A copper complex with 19 nuclei, in a field

An electron spin 1/2 has H = 400 Sᶻ + Σ A S·I (model values, MHz) with 1 × ⁶³Cu (I = 3/2, A = 24), 1 × ¹H (I = 1/2, A = 15), 8 × ¹⁴N (I = 1, A = 5), 4 × ¹H (I = 1/2, A = 4), 1 × ¹H (I = 1/2, A = 3) and 4 × ³¹P (I = 1/2, A = −6). Bound the lowest energy E at M = Sᶻ + Σ Iᶻ = −11, 0 and 7.

Bounds are rounded outwards (lower ones down, upper ones up), and the pieces' minima and the coefficients in Hψ/ψ are rounded down. Gains and percentages come from the printed bounds.

A star of bonds has no sign problem, so by Perron–Frobenius each group's total spin K is maximal in the lowest state, K = (3/2, 1/2, 8, 2, 1/2, 2). Give each a piece A S·K + βSᶻ − μm, with m = Sᶻ + Kᶻ. These sum to H − μM if Σβ = 400 + 5μ, and then E ≥ μM + the sum of their minima. Their lower Breit–Rabi levels are −A/4 − μm − ½√(A²(K+½)² + 2Aβm + β²), or AK/2 ± β/2 − μm in the stretched states m = ±(K+½). With μ = 0, β = (199, 80, 69, 36, 16, 0) gives E ≥ −119.421 − 44.448 − 55.431 − 22.378 − 8.890 − 6.000 = −256.568 at every M.

Barta's bound is E ≥ min Hψ/ψ for any ψ > 0, with the off-diagonal elements made negative. View a group as 2K qubits with n up, and take ψ = Π zⁿ. To the diagonal energy, flip-flops add −Σ|A|z(2K − n)/2 with the electron up, and −Σ|A|n/(2z) with it down.

M = −11. The basis state Sᶻ = −1/2, Kᶻ = (3/2, 1/2, −8, −2, −1/2, −2) gives E ≤ −(400 + 24×3/2 + 15×1/2 − 5×8 − 4×2 − 3×1/2 + 6×2)/2 = −203. With μ = −8 the minima are:
  A = 24, β = 236.27, at m = 1: −6 + 8 − ½√(48² + 11340.96 + 236.27²) ≥ −129.785
  A = 15, β = 93.76, at m = 0: −3.75 − ½√(15² + 93.76²) ≥ −51.227
  A = 5, β = 50.18, at m = −15/2: −1.25 − 60 − ½√(42.5² − 3763.5 + 50.18²) ≥ −73.091
  A = 4, β = 2.67, at m = −5/2 (stretched): 4 − 1.335 − 20 ≥ −17.335
  A = 3, β = −6.15, at m = −1 (stretched): 0.75 + 3.075 − 8 ≥ −4.175
  A = −6, β = −16.73, at m = −3/2: 1.5 − 12 − ½√(15² − 301.14 + 16.73²) ≥ −17.638
So E ≥ −129.785 − 51.227 − 73.091 − 17.335 − 4.175 − 17.638 + 88 = −205.251. With z = (7.8, 7.6, 0.42, 0.31, 0.21, 0.26), Hψ/ψ is at least:
  electron up, Σn = 3: −201.015 + 105.6n₁ + 64.5n₂ + 3.55n₃ + 2.62n₄ + 1.815n₅ − 2.22n₆, least at (0, 0, 0, 0, 0, 3): −207.675
  electron down, Σn = 4: −159.5 − 13.539n₁ − 8.487n₂ − 8.453n₃ − 8.452n₄ − 8.643n₅ − 8.539n₆, least at (3, 0, 0, 0, 1, 0): −208.76
So E ≥ −208.76 by Barta. Diagonalizing 128 states certifies [−204.29033, −204.29032], with ⟨Kᶻ⟩ ≈ (1.49, 0.50, −7.99, −2.00, −0.50, −2.00).

M = 0. The basis state Sᶻ = −1/2, Kᶻ = (3/2, 1/2, 3, −2, −1/2, −2) gives E ≤ −(400 + 24×3/2 + 15×1/2 + 5×3 − 4×2 − 3×1/2 + 6×2)/2 = −230.5. With μ = −2.3 the minima are:
  A = 24, β = 141, at m = 1: −6 + 2.3 − ½√(48² + 6768 + 141²) ≥ −88.778
  A = 15, β = 59, at m = 0: −3.75 − ½√(15² + 59²) ≥ −34.189
  A = 5, β = 157, at m = 3/2: −1.25 + 3.45 − ½√(42.5² + 2355 + 157²) ≥ −82.668
  A = 4, β = 37, at m = −3/2: −1 − 3.45 − ½√(10² − 444 + 37²) ≥ −20.458
  A = 3, β = 2, at m = 0: −0.75 − ½√(3² + 2²) ≥ −2.553
  A = −6, β = −7.5, at m = −5/2 (stretched): −6 + 3.75 − 5.75 ≥ −8.000
So E ≥ −88.778 − 34.189 − 82.668 − 20.458 − 2.553 − 8.000 = −236.646. With z = (5.8, 5.8, 5.8, 2.1, 1, 1), Hψ/ψ is at least:
  electron up, Σn = 14: −355.1 + 81.6n₁ + 51n₂ + 17n₃ + 6.2n₄ + 3n₅, least at (0, 0, 5, 4, 1, 4): −242.3
  electron down, Σn = 15: −159.5 − 14.069n₁ − 8.794n₂ − 2.932n₃ − 2.953n₄ − 3n₅, least at (3, 1, 6, 4, 1, 0): −242.905
So E ≥ −242.905 by Barta. Diagonalizing 800 states certifies [−232.7206, −232.7205], with ⟨Kᶻ⟩ ≈ (1.48, 0.49, 2.78, −1.77, −0.49, −2.00).

M = 7. The basis state Sᶻ = −1/2, Kᶻ = (3/2, 1/2, 8, 0, −1/2, −2) gives E ≤ −(400 + 24×3/2 + 15×1/2 + 5×8 − 3×1/2 + 6×2)/2 = −247. With μ = −1.9 the minima are:
  A = 24, β = 172.2, at m = 1: −6 + 1.9 − ½√(48² + 8265.6 + 172.2²) ≥ −104.378
  A = 15, β = 70.5, at m = 0: −3.75 − ½√(15² + 70.5²) ≥ −39.790
  A = 5, β = 105.4, at m = 11/2: −1.25 + 10.45 − ½√(42.5² + 5797 + 105.4²) ≥ −59.197
  A = 4, β = 43.7, at m = 1/2: −1 + 0.95 − ½√(10² + 174.8 + 43.7²) ≥ −23.420
  A = 3, β = 5.2, at m = 0: −0.75 − ½√(3² + 5.2²) ≥ −3.752
  A = −6, β = −6.5, at m = −5/2 (stretched): −6 + 3.25 − 4.75 ≥ −7.500
So E ≥ −104.378 − 39.790 − 59.197 − 23.420 − 3.752 − 7.500 − 13.3 = −251.337. With z = (6.9, 6.9, 14, 18, 2.5, 1), Hψ/ψ is at least:
  electron up, Σn = 21: −860.4 + 94.8n₁ + 59.25n₂ + 37.5n₃ + 38n₄ + 5.25n₅, least at (0, 0, 16, 0, 1, 4): −255.15
  electron down, Σn = 22: −159.5 − 13.74n₁ − 8.587n₂ − 2.679n₃ − 2.112n₄ − 2.1n₅, least at (3, 1, 16, 2, 0, 0): −256.395
So E ≥ −256.395 by Barta. Diagonalizing 578 states certifies [−248.3208, −248.3207], with ⟨Kᶻ⟩ ≈ (1.50, 0.50, 7.87, 0.13, −0.49, −2.00).

Each bound's distance from the upper end of E's enclosure, relative to that end's gain below the basis state. The last two bounds optimize a log ψ that is quadratic in the n's:
M | gain | pieces | Barta | quadratic, lower | quadratic, upper
−11 | 1.29032 | 74% | 346% | −204.29063 (0.024%) | −204.29029 (<0.01%)
0 | 2.2205 | 177% | 459% | −233.41 (31%) | −232.7138 (0.30%)
7 | 1.3207 | 228% | 611% | −248.68 (27%) | −248.3181 (0.20%)